21 spin-polarized electrons in a three-dimensional parabolic dot

N = 21 spin-polarized electrons have H = Σ½(pᵢ² + rᵢ²) + ΣV(rᵢⱼ) on ℝ³, in oscillator units, with V = 0.5/r for each of 210 pair distances r. This is Hooke's atom with ω = 4 in atomic units. E is the ground-state energy.

Bounds are rounded outwards (lower ones down, upper ones up), and the constants in the Onsager bound in the safe direction. Gaps come from the printed numbers.

Filling shells gives 1 × 1.5 + 3 × 2.5 + 6 × 3.5 + 10 × 4.5 + 1 × 5.5 = 80.5 for V = 0, of which 79 is internal. Keeping fractions x of the internal kinetic energy and y of the trap leaves 79√(xy).

Tangent: convexity in r² gives 1/r ≥ 3/(2 × 3.1) − r²/(2 × 3.1³). Over 210 pairs that uses 21 × 0.5/3.1³ = 0.35246 of the trap, so E ≥ 1.5 + 79√0.64754 + 157.5/3.1, at least 115.87.

Pairs: give them 0.05 of the kinetic energy and 0.38 of the trap, as 0.1p²/21 + 0.38r²/42 + 0.5/r each. Its levels are certified to be at least 0.2606 in odd states. So E ≥ 1.5 + 79√(0.95 × 0.62) + 210 × 0.2606 ≥ 116.85. Giving them everything, as Hall and Post do, yields 99.84.

Onsager: centre a countercharge 21 on the centre of mass, ρ = 0, filling a ball of radius 3.05. Its potential is at least 31.5(1 − ρ²/27.9075)/3.05, and its self-energy is 264.6/3.05. Spreading each electron in a ball of radius 3.05/∛21 costs at most 0.9∛21/3.05. As field energy is positive, ΣV + 0.37008 × ½Σρᵢ² ≥ 0.5 × (130.131 − 17.097) up to rounding, so E ≥ 1.5 + 79√0.62992 + 56.517, at least 120.71.

From above, average the C(15, 1) determinants of least quanta at internal frequency Ω. By relative quanta q, with 1/r in units of √(Ω/2π):
q | pairs | ⟨1/r⟩ | product
1 | 735/8 | 4/3 | 122.500
3 | 1365/16 | 1 | 85.313
5 | 63/2 | 5/6 | 26.250
7 | 21/16 | 35/48 | 0.957
The sum is 235.020, so the energy is 1.5 + 39.5(Ω + 1/Ω) + 46.880√Ω, and Ω = 0.77 gives E ≤ 124.36.

Relative to the shift 124.36 − 80.5, the gaps are 19% for the tangent, 17% for pairs and 8.3% for Onsager, so 120.71 ≤ E ≤ 124.36.

For other N:
N | free | tangent point | tangent bound | radius | Onsager | Ω | upper
10 | 30 | 2.7 | 38.61 | 2.65 | 39.19 | 0.84 | 40.49
20 | 75 | 3.1 | 107.37 | 3 | 111.67 | 0.78 | 115.05
22 | 86 | 3.15 | 124.52 | 3.05 | 129.93 | 0.77 | 133.83
42 | 203 | 3.65 | 330.29 | 3.5 | 353.45 | 0.7 | 362.55